A quadrilateral in the magnetic field B = 4

The vertices are (0, 0), (2, 0), (5, 1) and (4, 2). Bound the lowest eigenvalue λ₁ of the continuum (−i∇ − A)², with curl A = B and hard walls.

Bounds, including that on |A|, are rounded outwards (lower ones down, upper ones up). Percentages come from the printed bounds.

The flux is 4×4/2π = 2.55 quanta. Take A = B(0.2x − 0.8y + 0.2, 0.2x − 0.2y − 0.4).

corner | A/B | squared
(0, 0) | (0.2, −0.4) | 0.2
(2, 0) | (0.6, 0) | 0.36
(5, 1) | (0.4, 0.4) | 0.32
(4, 2) | (−0.6, 0) | 0.36

So |A| ≤ 0.6B, and by the triangle inequality no √λₙ moves faster than 0.6 per unit of B. If the bound so carried for level n exceeds Ritz value n − 1, Lehmann–Goerisch restores tight lower bounds below n. Each step thus spends at least one level. At B = 0, where Lehmann–Goerisch starts the chain from Liu's bound on a higher level, 9.1760 ≤ λ₁ ≤ 9.1761. Each row carries one bound to the next field, checks it against the Ritz value below it, and encloses λ₁ there.

at the old B | new B | carried bound | Ritz | λ₁
λ₁₃ ≥ 59.32 | 0.44 | (√59.32 − 0.264)² ≥ 55.32 | λ₁₂ ≤ 55.05 | 9.182 to 9.183
λ₁₂ ≥ 54.64 | 0.78 | (√54.64 − 0.204)² ≥ 51.66 | λ₁₁ ≤ 51.32 | 9.197 to 9.198
λ₁₁ ≥ 51.17 | 1.32 | (√51.17 − 0.324)² ≥ 46.63 | λ₁₀ ≤ 46.30 | 9.236 to 9.237
λ₁₀ ≥ 46.15 | 1.6 | (√46.15 − 0.168)² ≥ 43.89 | λ₉ ≤ 43.67 | 9.264 to 9.265
λ₉ ≥ 43.55 | 2.14 | (√43.55 − 0.324)² ≥ 39.37 | λ₈ ≤ 39.12 | 9.333 to 9.334
λ₈ ≥ 39.03 | 2.54 | (√39.03 − 0.24)² ≥ 36.08 | λ₇ ≤ 35.86 | 9.398 to 9.399
λ₇ ≥ 35.80 | 3 | (√35.80 − 0.276)² ≥ 32.57 | λ₆ ≤ 32.32 | 9.485 to 9.486
λ₆ ≥ 32.28 | 3.58 | (√32.28 − 0.348)² ≥ 28.44 | λ₅ ≤ 28.34 | 9.615 to 9.616
λ₅ ≥ 28.28 | 4 | (√28.28 − 0.252)² ≥ 25.66 | λ₄ ≤ 22.23 | 9.72359 to 9.72363

After 9 steps with 646 quintic functions (1.7 s), 9.72359 ≤ λ₁ ≤ 9.72363, a width of 0.0073% of the magnetic shift, which is about 9.72363 − 9.1760 = 0.54763. Also 12.99 ≤ λ₂ ≤ 13.00 and 17.05 ≤ λ₃ ≤ 17.06. The Landau bound λ₁ ≥ B reaches 41% of λ₁, and the diamagnetic bound, which is the field-free 9.1760, reaches 94%. Uncertified, the field-free state has the position covariance C ≈ [0.2307, 0.07474; 0.07474, 0.07132], so its shift B² det C/tr C ≈ 0.576 in the best linear gauge is 1.05 times the true one.